The saturation field of the spin-(½, 1, ½) Heisenberg three-leg ladder

Each cell n ∈ ℤ has spins aₙ, bₙ and cₙ of lengths ½, 1 and ½ (ħ = 1), and

H = H₀ − h Sᶻ_total, with H₀ = Σₙ [aₙ·aₙ₊₁ + bₙ·bₙ₊₁ + cₙ·cₙ₊₁ + aₙ·bₙ + bₙ·cₙ].

Bracket h_sat, the least h at which the polarized state is a ground state.

Upper bounds are rounded up.

The polarized state has ⟨H₀⟩ = 2 × 1/4 + 1 + 2 × 1/2 = 2.5 per cell. A magnon (one spin lowered by a step) of momentum k costs an eigenvalue of h + T, where the Hermitian matrix T has

T_aa = −2 + cos k, T_bb = −3 + 2 cos k, T_cc = −2 + cos k, T_ab = 0.5√2, T_ac = 0, T_bc = 0.5√2.

With u = cos k, det(h + T) = (h + u − 2)(h² + 3uh − 5h + 2u² − 7u + 5). This is h(h − 1)(h − 2) at k = 0 and (h − 3)(h² − 8h + 14) at k = π. Over all k, the largest root in h occurs at k = π. Below it a magnon lowers the energy, so h_sat ≥ h₁ = 4 + √2 ≈ 5.41421.

For each spin let ν = s − Sᶻ and β = S⁺/√(2s). Then, summing the quadratic form over sites, H = const + β†(h + T)β + V, with

V = Σₙ [ν(aₙ)ν(aₙ₊₁) + ν(bₙ)ν(bₙ₊₁) + ν(cₙ)ν(cₙ₊₁) + ν(aₙ)ν(bₙ) + ν(bₙ)ν(cₙ) + (h − 3) ν(bₙ)(ν(bₙ) − 1)/2].

Every part is nonnegative at h₁, so h_sat = h₁ exactly.

For comparison, H is the sum of the translates of

K = a₁·a₂ + b₁·b₂ + c₁·c₂ + (1/2) (a₁·b₁ + a₂·b₂ + b₁·c₁ + b₂·c₂) − h[(1/2) (aᶻ₁ + aᶻ₂ + bᶻ₁ + bᶻ₂ + cᶻ₁ + cᶻ₂)],

whose polarized state lies below all its states with 1, 2, 3 and 4 magnons beyond h ≈ 5.414214, 4.570, 3.882 and 3.275 respectively (no larger number needs more than the highest of these), so h_sat ≤ 5.41422.

With coupling g on bₙ·cₙ, the cluster c₁…a₄ confirms each h₁ as h_sat to 0.00001:

g | h₁ | reached at
−1 | 4.4812 | k = π
0.25 | 4.9000 | k = π
0.5 | 5.0438 | k = π
1.5 | 5.8930 | k = π
2 | 6.4582 | k = π
3 | 7.7448 | k = π